Tsirelson's bound for a Bell operator with 5 + 3 observables

Hermitian operators Aᵢ on one system and Bⱼ on another all square to 1. Let E₀ be the least mean of H over all such operators and all states. Does the bound for numbers ±1 still hold?
  (a) H = A₁(2B₁ + B₂ + 2B₃) + A₂(2B₁ − 2B₂ − 3B₃) + A₃(3B₁ − B₂ − 2B₃) + A₄(2B₁ + 3B₃) + A₅(3B₁ + 3B₃)
  (b) H = A₁(B₁ + B₂ + 3B₃) + A₂(2B₁ − 3B₂ − 2B₃) + A₃(3B₁ − 3B₂ + 3B₃) + A₄(3B₁ − B₃) + A₅(3B₁ + B₃)
  (c) H = A₁(2B₁ + B₂ + 3B₃) + A₂(B₁ − 3B₂ + 2B₃) + A₃(B₁ + 2B₂ + 3B₃) + A₄(3B₁ + 2B₃) + A₅(2B₁ + 3B₃)
  (d) H = A₁(3B₁ + 3B₂ + B₃) + A₂(2B₁ − 2B₂ + B₃) + A₃(2B₁ + 3B₂ + B₃) + A₄(B₁ − 2B₃) + A₅(B₁ − 3B₃)

Bounds are rounded outwards (lower ones down, upper ones up). Percentages come from the rounded numbers as printed.

(a) Write H = Σ AᵢCᵢ. With numbers ±1, the best A's give −Σ|Cᵢ|, and B₁ = 1 loses nothing. The signs of the B's give Σ|Cᵢ| = 19 for +++, 9 for ++−, 17 for +−+, 15 for +−−. So classically H ≥ −19.

For operators, with braces for anticommutators,
  C₁² = 9 + 2{B₁, B₂} + 4{B₁, B₃} + 2{B₂, B₃}
  C₂² = 17 − 4{B₁, B₂} − 6{B₁, B₃} + 6{B₂, B₃}
  C₃² = 14 − 3{B₁, B₂} − 6{B₁, B₃} + 2{B₂, B₃}
  C₄² = 13 + 6{B₁, B₃}
  C₅² = 18 + 9{B₁, B₃}
Weights are chosen roughly in proportion to 1/√⟨Cᵢ²⟩ at a numerical minimum of ⟨H⟩. The anticommutators cancel or fit into squares: W = 4C₁² + 3C₂² + 4C₃² + 3C₄² + 3C₅² = 236 − 16{B₁, B₂} + 19{B₁, B₃} + 34{B₂, B₃} = 315 − [(1/9)(9B₁ + 16B₂ − 19B₃)² + (1/18)(−B₂ + 4B₃)² + (1/2)B₂²] ≤ 315. As ⟨AᵢCᵢ⟩² ≤ ⟨Cᵢ²⟩, Cauchy–Schwarz gives ⟨H⟩² ≤ (1/4 + 1/3 + 1/4 + 1/3 + 1/3)·315 = 945/2, and E₀ ≥ −3√210/2 ≥ −21.7371.

In a singlet, spin components along unit vectors a and b have the mean product −a·b, so an Aᵢ along Cᵢ gives minus its length. With Pauli matrices Z and X, take B₁ = Z, B₂ = X, B₃ = (3/5)Z + (4/5)X. Then
  C₁ = (16/5)Z + (13/5)X, of length √17
  C₂ = (1/5)Z − (22/5)X, of length √485/5
  C₃ = (9/5)Z − (13/5)X, of length √10
  C₄ = (19/5)Z + (12/5)X, of length √505/5
  C₅ = (24/5)Z + (12/5)X, of length 12√5/5
and ⟨H⟩ ≤ −21.5509, which breaks the classical bound.

Hence −21.7371 ≤ E₀ ≤ −21.5509, a gap of 7.3% of the trial state's violation of the classical bound (21.5509 − 19 = 2.5509).

(b) The signs of the B's give Σ|Cᵢ| = 17 for +++, 11 for ++−, 21 for +−+, 19 for +−−. So classically H ≥ −21.

For operators,
  C₁² = 11 + {B₁, B₂} + 3{B₁, B₃} + 3{B₂, B₃}
  C₂² = 17 − 6{B₁, B₂} − 4{B₁, B₃} + 6{B₂, B₃}
  C₃² = 27 − 9{B₁, B₂} + 9{B₁, B₃} − 9{B₂, B₃}
  C₄² = 10 − 3{B₁, B₃}
  C₅² = 10 + 3{B₁, B₃}
Then W = 4C₁² + 3C₂² + 2C₃² + 5C₄² + 4C₅² = 239 − 32{B₁, B₂} + 15{B₁, B₃} + 12{B₂, B₃} = 311 − [(3/2)(−5B₁ − 4B₂ + 2B₃)² + 2(B₁ + B₂)² + (1/2)B₁²] ≤ 311. So ⟨H⟩² ≤ (1/4 + 1/3 + 1/2 + 1/5 + 1/4)·311 = 7153/15, and E₀ ≥ −21.8373.

Take B₁ = Z, B₂ = −(4/5)Z − (3/5)X, B₃ = (3/5)Z − (4/5)X. Then
  C₁ = 2Z − 3X, of length √13
  C₂ = (16/5)Z + (17/5)X, of length √545/5
  C₃ = (36/5)Z − (3/5)X, of length 3√145/5
  C₄ = (12/5)Z + (4/5)X, of length 4√10/5
  C₅ = (18/5)Z − (4/5)X, of length 2√85/5
and ⟨H⟩ ≤ −21.7171, which breaks the classical bound.

Hence −21.8373 ≤ E₀ ≤ −21.7171, a gap of 17% of the trial state's violation of the classical bound (21.7171 − 21 = 0.7171).

(c) The signs of the B's give Σ|Cᵢ| = 22 for +++, 6 for ++−, 22 for +−+, 10 for +−−. So classically H ≥ −22.

For operators,
  C₁² = 14 + 2{B₁, B₂} + 6{B₁, B₃} + 3{B₂, B₃}
  C₂² = 14 − 3{B₁, B₂} + 2{B₁, B₃} − 6{B₂, B₃}
  C₃² = 14 + 2{B₁, B₂} + 3{B₁, B₃} + 6{B₂, B₃}
  C₄² = 13 + 6{B₁, B₃}
  C₅² = 13 + 6{B₁, B₃}
Then W = 2C₁² + 3C₂² + 2C₃² + 2C₄² + 2C₅² = 150 − {B₁, B₂} + 48{B₁, B₃} = 248 − [(B₁ + B₂)² + 48(B₁ − B₃)²] ≤ 248. So ⟨H⟩² ≤ (1/2 + 1/3 + 1/2 + 1/2 + 1/2)·248 = 1736/3, and E₀ ≥ −24.0555.

Take B₁ = Z, B₂ = (1/2)Z + (√3/2)X, B₃ = Z. Then
  C₁ = (11/2)Z + (√3/2)X, of length √31
  C₂ = (3/2)Z − (3√3/2)X, of length 3
  C₃ = 5Z + √3 X, of length 2√7
  C₄ = 5Z, of length 5
  C₅ = 5Z, of length 5
and ⟨H⟩ = −13 − 2√7 − √31 ≤ −23.8592, which breaks the classical bound.

Hence −24.0555 ≤ E₀ ≤ −23.8592, a gap of 11% of the trial state's violation of the classical bound (23.8592 − 22 = 1.8592).

(d) The signs of the B's give Σ|Cᵢ| = 17 for +++, 17 for ++−, 9 for +−+, 13 for +−−. So classically H ≥ −17.

For operators,
  C₁² = 19 + 9{B₁, B₂} + 3{B₁, B₃} + 3{B₂, B₃}
  C₂² = 9 − 4{B₁, B₂} + 2{B₁, B₃} − 2{B₂, B₃}
  C₃² = 14 + 6{B₁, B₂} + 2{B₁, B₃} + 3{B₂, B₃}
  C₄² = 5 − 2{B₁, B₃}
  C₅² = 10 − 3{B₁, B₃}
Then W = C₁² + 3C₂² + C₃² + 2C₄² + 2C₅² = 90 + 3{B₁, B₂} + {B₁, B₃} = 98 − [3(−B₁ + B₂)² + (B₁ − B₃)²] ≤ 98. So ⟨H⟩² ≤ (1 + 1/3 + 1 + 1/2 + 1/2)·98 = 980/3, and E₀ ≥ −14√15/3 ≥ −18.0740.

Take B₁ = Z, B₂ = (12/13)Z + (5/13)X, B₃ = (5/13)Z − (12/13)X. Then
  C₁ = (80/13)Z + (3/13)X, of length √6409/13
  C₂ = (7/13)Z − (22/13)X, of length √533/13
  C₃ = (67/13)Z + (3/13)X, of length √4498/13
  C₄ = (3/13)Z + (24/13)X, of length 3√65/13
  C₅ = −(2/13)Z + (36/13)X, of length 10√13/13
and ⟨H⟩ ≤ −17.7271, which breaks the classical bound.

Hence −18.0740 ≤ E₀ ≤ −17.7271, a gap of 48% of the trial state's violation of the classical bound (17.7271 − 17 = 0.7271).